Casimir bounds for a Heisenberg magnet on a graph of seven sites and eleven bonds

Site i has spin sᵢ and spin vector Sᵢ (ħ = 1). Enclose the lowest eigenvalue E₀ of
  (a) H = S₁·S₂ + S₁·S₃ + S₂·S₃ + S₂·S₄ + S₂·S₅ + S₂·S₆ + S₂·S₇ + S₃·S₄ + S₃·S₅ + S₃·S₆ + S₃·S₇, with spin 1 on sites 1, 4, 5, 6 and 7; 1/2 on sites 2 and 3
  (b) H = S₁·S₂ + S₁·S₃ + S₂·S₃ + S₂·S₄ + S₂·S₅ + S₂·S₆ + S₂·S₇ + S₃·S₄ + S₃·S₅ + S₃·S₆ + S₃·S₇, with all spins 1
  (c) H = S₁·S₂ + S₁·S₃ + S₂·S₃ + S₂·S₄ + S₂·S₅ + S₂·S₆ + S₂·S₇ + S₃·S₄ + S₃·S₅ + S₃·S₆ + S₃·S₇, with all spins 1/2

(a) Giving each term its own lowest eigenvalue, E₀ ≥ −43/4. Larger blocks can do better, and the addition of angular momenta solves some of them.

If the spins of two groups of sites add up to p ≥ q, the scalar product of their spin vectors is at least −q(p + 1). Allowing stars (a site with some of its neighbours), write H as the sum of the left sides in
  S₂·(S₁ + S₃ + S₄ + S₅ + S₆ + S₇) ≥ −(1/2)·(13/2) = −13/4
  S₃·(S₁ + S₄ + S₅ + S₆ + S₇) ≥ −(1/2)·6 = −3
So E₀ ≥ −25/4 = −6.25. Allowing fully connected groups gains nothing. Allowing bipartite blocks (two groups with every bond between them) gains nothing.

For an upper bound, take the state with
  S₁ + S₄ + S₅ + S₆ + S₇ (spin 5) and S₂ + S₃ (spin 1) coupled to spin 4 up, with scalar product −6 and ⟨S₁ᶻ⟩ = ⟨S₄ᶻ⟩ = ⟨S₅ᶻ⟩ = ⟨S₆ᶻ⟩ = ⟨S₇ᶻ⟩ = 24/25, ⟨S₂ᶻ⟩ = ⟨S₃ᶻ⟩ = −2/5
In a group of sites at its largest spin p, Sᵢ acts as sᵢ/p times the group's spin, and an inner bond gives sᵢsⱼ. The moments follow from a rule: if spins p and q are coupled to total spin S with Sᶻ = S, the first has the mean z component [S(S+1) + p(p+1) − q(q+1)]/(2S + 2). This gives ⟨H⟩ = −3/5 − 3/5 + 1/4 − 3/5 − 3/5 − 3/5 − 3/5 − 3/5 − 3/5 − 3/5 − 3/5 = −23/4 = −5.75.

Hence −6.25 ≤ E₀ ≤ −5.75, a gap of 8.7% of the trial energy's depth below the spectrum's mean (at 0). Numerically (uncertified) E₀ ≈ −5.7500, so the lower bound has all of the slack.

(b) Term by term, E₀ ≥ −22.

Allowing stars, write H as the sum of the left sides in
  S₂·(S₁ + S₃ + S₄ + S₅ + S₆ + S₇) ≥ −1·7 = −7
  S₃·(S₁ + S₄ + S₅ + S₆ + S₇) ≥ −1·6 = −6
So E₀ ≥ −13.

Over all pairs of a group with total spin S, Σ Sᵢ·Sⱼ = [S(S+1) − Σ sᵢ(sᵢ+1)]/2. Allowing fully connected groups, write H as the sum of the left sides in
  (4/5)S₂·(S₁ + S₄ + S₅ + S₆ + S₇) ≥ −(4/5)·1·6 = −24/5
  (4/5)S₃·(S₁ + S₄ + S₅ + S₆ + S₇) ≥ −24/5
  (1/5)[S₁·S₂ + S₁·S₃ + S₂·S₃] ≥ (1/5)(0 − 3·2)/2 = −3/5
  (1/5)[S₂·S₃ + S₂·S₄ + S₃·S₄] ≥ −3/5
  (1/5)[S₂·S₃ + S₂·S₅ + S₃·S₅] ≥ −3/5
  (1/5)[S₂·S₃ + S₂·S₆ + S₃·S₆] ≥ −3/5
  (1/5)[S₂·S₃ + S₂·S₇ + S₃·S₇] ≥ −3/5
The shared terms add up: 4/5 + 1/5 = 1 for S₁·S₂, S₂·S₄, S₂·S₅, S₂·S₆, S₂·S₇, S₁·S₃, S₃·S₄, S₃·S₅, S₃·S₆, S₃·S₇; 1/5 + 1/5 + 1/5 + 1/5 + 1/5 = 1 for S₂·S₃. So E₀ ≥ −63/5 = −12.6. Allowing bipartite blocks gains nothing.

For an upper bound, take the state with
  S₁ + S₄ + S₅ + S₆ + S₇ (spin 5) and S₂ + S₃ (spin 2) coupled to spin 3 up, with scalar product −12 and ⟨S₁ᶻ⟩ = ⟨S₄ᶻ⟩ = ⟨S₅ᶻ⟩ = ⟨S₆ᶻ⟩ = ⟨S₇ᶻ⟩ = 9/10, ⟨S₂ᶻ⟩ = ⟨S₃ᶻ⟩ = −3/4
This gives ⟨H⟩ = −6/5 − 6/5 + 1 − 6/5 − 6/5 − 6/5 − 6/5 − 6/5 − 6/5 − 6/5 − 6/5 = −11.

Hence −12.6 ≤ E₀ ≤ −11, a gap of 15% of the trial energy's depth below the spectrum's mean (at 0). Numerically E₀ ≈ −11.0000, so the lower bound has all of the slack.

(c) Term by term, E₀ ≥ −33/4.

Allowing stars, write H as the sum of the left sides in
  S₂·(S₁ + S₃ + S₄ + S₅ + S₆ + S₇) ≥ −(1/2)·4 = −2
  S₃·(S₁ + S₄ + S₅ + S₆ + S₇) ≥ −(1/2)·(7/2) = −7/4
So E₀ ≥ −15/4 = −3.75.

Allowing fully connected groups, write H as the sum of the left sides in
  (4/5)S₂·(S₁ + S₄ + S₅ + S₆ + S₇) ≥ −(4/5)·(1/2)·(7/2) = −7/5
  (4/5)S₃·(S₁ + S₄ + S₅ + S₆ + S₇) ≥ −7/5
  (1/5)[S₁·S₂ + S₁·S₃ + S₂·S₃] ≥ (1/5)(3/4 − 3·(3/4))/2 = −3/20
  (1/5)[S₂·S₃ + S₂·S₄ + S₃·S₄] ≥ −3/20
  (1/5)[S₂·S₃ + S₂·S₅ + S₃·S₅] ≥ −3/20
  (1/5)[S₂·S₃ + S₂·S₆ + S₃·S₆] ≥ −3/20
  (1/5)[S₂·S₃ + S₂·S₇ + S₃·S₇] ≥ −3/20
Here 4/5 + 1/5 = 1 for S₁·S₂, S₂·S₄, S₂·S₅, S₂·S₆, S₂·S₇, S₁·S₃, S₃·S₄, S₃·S₅, S₃·S₆, S₃·S₇; 1/5 + 1/5 + 1/5 + 1/5 + 1/5 = 1 for S₂·S₃. So E₀ ≥ −3.55. Allowing bipartite blocks gains nothing.

For an upper bound, take the state with
  S₁ + S₄ + S₅ + S₆ + S₇ (spin 5/2) and S₂ + S₃ (spin 1) coupled to spin 3/2 up, with scalar product −7/2 and ⟨S₁ᶻ⟩ = ⟨S₄ᶻ⟩ = ⟨S₅ᶻ⟩ = ⟨S₆ᶻ⟩ = ⟨S₇ᶻ⟩ = 21/50, ⟨S₂ᶻ⟩ = ⟨S₃ᶻ⟩ = −3/10
This gives ⟨H⟩ = −7/20 − 7/20 + 1/4 − 7/20 − 7/20 − 7/20 − 7/20 − 7/20 − 7/20 − 7/20 − 7/20 = −13/4 = −3.25.

Hence −3.55 ≤ E₀ ≤ −3.25, a gap of 9.2% of the trial energy's depth below the spectrum's mean (at 0). Numerically E₀ ≈ −3.2500, so the lower bound has all of the slack.